Bottom of the lowest band, from local energies, in a hexagonal lattice with space group P6₃mc

A particle in the infinite continuum has H = −∇² + V, where

V = −0.4 C₁ − 0.5 C₂
C₁ = [sin x − sin y − sin(x − y)] sin z
C₂ = sin 2z

The coordinates are the phases bᵢ·r of the cell's reciprocal basis, so ∇² = ∂x² + ∂x∂y + ∂y² + 0.5∂z², with energies in units of ħ²b₁²/2m. Reciprocal vectors G = (h, j, l) have integer entries, and |G|² = h² + hj + j² + 0.5l². Bound the least energy E₀, which is measured from V's mean.

Bounds are rounded outwards (lower ones down, upper ones up). Percentages come from the printed numbers.

Term by term V ≥ −(0.4×3 + 0.5×1) = −1.7, and subdividing the cell proves V ≥ v = −1.34. To improve on E₀ ≥ −1.34, write H = (∇ + ∇S)†·(∇ + ∇S) + ε, with S real and periodic. Here ε = V + ∇²S − |∇S|² is the local energy of exp(−S). The first term is nonnegative and annihilates exp(−S), so min ε ≤ E₀ ≤ max ε (Barta).

Build S from C₁ and C₂. Each symmetrized wave C below has −∇²C = tC, so its coefficient in ∇Cᵢ·∇Cⱼ is that in CᵢCⱼ times (tᵢ + tⱼ − t)/2.

wave | t | size at most
C₁ | 1.5 | 3
C₂ | 2 | 1
C₃ = cos x + cos y + cos(x − y) | 1 | 3
C₄ = [sin x − sin y − sin(x − y)] cos z | 1.5 | 3
C₅ = cos 2z | 2 | 1
C₆ = cos(2x − y) + cos(x − 2y) + cos(x + y) | 3 | 3
C₇ = [cos x + cos y + cos(x − y)] cos 2z | 3 | 3
C₈ = cos 2x + cos 2y + cos(2x − 2y) | 4 | 3
C₉ = [cos(2x − y) + cos(x − 2y) + cos(x + y)] cos 2z | 5 | 3
C₁₀ = [sin x − sin y − sin(x − y)] cos 3z | 5.5 | 3
C₁₁ = [cos 2x + cos 2y + cos(2x − 2y)] cos 2z | 6 | 3
C₁₂ = cos 4z | 8 | 1

C₁² = 3/4 − (1/2) C₃ − (3/4) C₅ + (1/2) C₆ + (1/2) C₇ − (1/4) C₈ − (1/2) C₉ + (1/4) C₁₁, so |∇C₁|² = 9/8 − (1/2) C₃ − (3/8) C₅ + (1/8) C₈ + (1/2) C₉ − (3/8) C₁₁
C₁C₂ = (1/2) C₄ − (1/2) C₁₀, so ∇C₁·∇C₂ = (1/2) C₄ + (1/2) C₁₀
C₂² = 1/2 − (1/2) C₁₂, so |∇C₂|² = 1 + C₁₂

For S = s₁C₁ + s₂C₂, ε has mean −1.125 s₁² − s₂², and its terms include C₁ times −0.4 − 1.5 s₁ and C₂ times −0.5 − 2 s₂.

The coefficients −4/15 and −0.25 would make ∇²S cancel V. Tuned for a term-by-term estimate, S = −0.26 C₁ − 0.1 C₂ gives
ε = −0.08605 − 0.01 C₁ − 0.3 C₂ + 0.0338 C₃ − 0.026 C₄ + 0.02535 C₅ − 0.00845 C₈ − 0.0338 C₉ − 0.026 C₁₀ + 0.02535 C₁₁ − 0.01 C₁₂.
The waves add up to at most 0.8256 in size, so E₀ ≥ −0.912.

Tuned for the true minimum, S = −0.17 C₁ − 0.2 C₂ gives
ε = −0.0725125 − 0.145 C₁ − 0.1 C₂ + 0.01445 C₃ − 0.034 C₄ + 0.0108375 C₅ − 0.0036125 C₈ − 0.01445 C₉ − 0.034 C₁₀ + 0.0108375 C₁₁ − 0.04 C₁₂.
At (π, π/2, 3π/2), ε ≈ −0.399, and subdivision proves −0.458 ≤ ε ≤ 0.42 everywhere.

Since min ε is concave in S, it can be maximized numerically, and then proved by subdivision. The listed waves join S in order of their terms' sizes in the last ε above. The shortfall is measured from the upper end of −0.1474 ≤ E₀ ≤ −0.1473, which Ritz's method and a Schur complement give in 742 fully symmetric functions (the ground state is positive, so it has that symmetry).

waves in S | rounded coefficients of C₁, C₂ | E₀ ≥ | relative shortfall | time
C₁ and C₂ | −0.17, −0.21 | −0.454 | 208% | 54 ms
+ C₄, C₁₀ | −0.22, −0.19 | −0.333 | 126% | 94 ms
+ C₃, C₉, C₁₂ | −0.23, −0.24 | −0.235 | 60% | 0.2 s
+ C₅, C₆, C₇, C₈, C₁₁ | −0.25, −0.23 | −0.192 | 30% | 0.6 s
+ 12 more from the previous row's ε | −0.25, −0.24 | −0.168 | 14% | 0.99 s

Add one wave to C₁ and C₂ and optimize again, for six of the ten others. C₃ with a rounded coefficient of 0.077 gives E₀ ≥ −0.344 (removing 36% of the shortfall), C₄ with −0.037 gives −0.333 (39%), C₉ with −0.013 gives −0.340 (37%), C₁₀ with −0.012 gives −0.360 (31%), C₁₁ with 0.0099 gives −0.393 (20%) and C₁₂ with −0.016 gives −0.406 (16%).

Second-order perturbation theory gives −0.4²×(3/4)/1.5 − 0.5²×(1/2)/2 ≈ −0.1425, which is provably too high, by about 3.3% of |E₀|.